TM gap above band 2 of a rectangular photonic crystal of round rods, with plane group pg

Light in the plane of an infinite crystal obeys −∇²E = (2πν)² εE, for the field perpendicular to the plane, where ν is 1 over the vacuum wavelength. The cell is spanned by perpendicular vectors of lengths 1 and 1.5. With centres in fractional coordinates, ε = 12 in discs of radius 0.15 centred at (0.4, 0.4) and (0.6, 0.9); ε = 12 in discs of radius 0.11 centred at (0.05, 0.05) and (0.95, 0.55); and ε = 1 elsewhere. Bound max ν₂(k) and min ν₃(k) over the Brillouin zone.

Bounds, including that on |k|, are rounded outwards (lower ones down, upper ones up). So are the percentages that bound gap/midgap, which come from the printed bounds on ν.

Wave vectors are listed in the reciprocal basis, so exp(2πi G·r) is periodic for integers G = (h, j), and |G|² = h² + (4/9)j². The discs fill f = 2×π×0.15²/1.5 ≈ 0.09425 and 2×π×0.11²/1.5 ≈ 0.05068 of the cell. So ε has mean 2.594 and Fourier coefficients 11 × Σ f F S, where F = 2J₁(x)/x at x = 2π|G| × radius, and S is the mean of exp(−2πi G·r) over the centres. These are the first few, with each entry calculated from unrounded values:

G | G² | x | F | S | coefficient
(0, 1) | 4/9 | 0.63, 0.46 | 0.951, 0.974 | 0, 0 | 0
(1, 0) | 1 | 0.94, 0.69 | 0.893, 0.941 | −0.809, 0.951 | −0.250
(1, 1) | 13/9 | 1.13, 0.83 | 0.848, 0.916 | −0.345 + 0.476i, −0.095 − 0.294i | −0.353 + 0.268i
(0, 2) | 16/9 | 1.26, 0.92 | 0.815, 0.898 | 0.309 + 0.951i, 0.809 − 0.588i | 0.666 + 0.510i
(1, 2) | 25/9 | 1.57, 1.15 | 0.722, 0.843 | −0.25 − 0.769i, 0.769 − 0.559i | 0.175 − 0.838i
(2, 0) | 4 | 1.88, 1.38 | 0.617, 0.779 | 0.309, 0.809 | 0.549
(0, 3) | 4 | 1.88, 1.38 | 0.617, 0.779 | 0, 0 | 0

Write [g] for a function's matrix in the kept plane waves. Ritz's method, with [ε], gives upper bounds. By Cauchy–Schwarz, multiplication by a positive g is at least the operator that is [1/g]⁻¹ on those waves and 0 on the rest. Apply that to g = c − ε, with a constant c > 12. The omitted waves then decouple and see ε = c. So replacing [ε] by c − [1/g]⁻¹ gives lower bounds, so long as each omitted wave has |k + G|² ≥ cν².

Symmetry and time reversal leave 1/4 of the zone, a quadrilateral with corners Γ = (0, 0), Y = (0, 1/2), X = (1/2, 0) and S = (1/2, 1/2). There |k| ≤ 0.601, so c = (least omitted |G| − 0.601)²/0.48², rounded down, serves up to ν = 0.48. Where a coarse search puts the edges:

waves | next G² | c | ν₂ at (1/4, 0) | ν₃ at (1/2, 3/8) | time
15 | 4 | 8.49 | ≤ 0.352, no lower bound | ≤ 0.382, no lower bound | 4 ms
47 | 97/9 | 31.2 | [0.3272, 0.3372] | [0.351, 0.367] | 13 ms
133 | 256/9 | 97.2 | [0.3344, 0.3362] | [0.3621, 0.3641] | 73 ms
349 | 676/9 | 282 | [0.33561, 0.33596] | [0.36347, 0.36387] | 0.96 s

With 349 waves, the symmetry points and corners have:

k | vacuum ν² | ν₂ | ν₃
Γ | 0, 4/9 (×2) | [0.324, 0.326] | [0.415, 0.416]
Y | 1/9 (×2), 1 (×2) | [0.199, 0.200] | [0.443, 0.445]
X | 1/4 (×2), 25/36 (×4) | [0.300, 0.301] | [0.376, 0.377]
S | 13/36 (×4) | [0.308, 0.309] | [0.371, 0.372]

The quadratic form is convex in k. So on a triangle, the top Ritz value in the centre's two lowest states is greatest at a corner, and bounds ν₂ from above. Five triangles give ν₂ ≤ 0.3562:

corners | its ν there
Γ, Y, (1/4, 1/4) | 0.3562, 0.2203, 0.3099
Γ, (1/4, 0), (1/4, 1/4) | 0.3327, 0.3439, 0.3196
(1/4, 0), X, (1/4, 1/4) | 0.3441, 0.3425, 0.3357
(1/4, 1/4), Y, S | 0.3131, 0.2107, 0.3463
(1/4, 1/4), X, S | 0.3466, 0.3347, 0.3377

For ν₃, take the lower-bound form, replace it by its tangent in k at the centre, and add a large penalty, of rank two, on its own two lowest states there. The least eigenvalue is then at most ν₃², and concave in k, so it's least at a corner. Five triangles give ν₃ ≥ 0.3238:

corners | its ν there
Γ, Y, (1/4, 1/4) | 0.3901, 0.4336, 0.4002
Γ, (1/4, 0), (1/4, 1/4) | 0.4023, 0.4006, 0.4020
(1/4, 0), X, (1/4, 1/4) | 0.3984, 0.3341, 0.3878
(1/4, 1/4), Y, S | 0.4044, 0.4286, 0.3238
(1/4, 1/4), X, S | 0.3746, 0.3480, 0.3397

Now bisect the worst cell repeatedly, each half keeping its parent's bound if that is better.

triangles | max ν₂ ≤ | min ν₃ ≥ | gap/midgap ≥ | time
2 + 2 | 0.3677 | 0.2933 | not proved | 0.7 s
5 + 5 | 0.3562 | 0.3238 | not proved | 2.2 s
20 + 20 | 0.3403 | 0.3589 | 5.3% | 9.6 s
80 + 80 | 0.3377 | 0.3633 | 7.3% | 35 s

So 0.3377 < ν < 0.3633 has no TM mode. Conversely ν₂ ≥ 0.3372 at (5/16, 0) and ν₃ ≤ 0.36387 at (1/2, 3/8), which encloses both edges and limits the ratio to 7.7%. Before rounding, the cutoff's uncertainty in those two levels makes up 81% of the enclosures' combined width. The Ritz states of ν₂ at (5/16, 0) and ν₃ at (1/2, 11/32) hold 89% and 78% of their electric energy where ε = 12.

TE modes fill this gap: band 1 runs from 0 at Γ to above 0.479 at S.

With 147 waves and other sizes:

radius | max ν₂ | min ν₃
0.135, 0.095 | [0.357, 0.361] | [0.388, 0.393]
0.145, 0.105 | [0.342, 0.345] | [0.369, 0.374]
0.155, 0.115 | [0.328, 0.332] | [0.352, 0.356]
0.165, 0.125 | [0.316, 0.319] | [0.337, 0.340]

Raising ε anywhere lowers every frequency, so 0.345 < ν < 0.352 stays free of TM modes even if each radius errs independently by up to 0.005.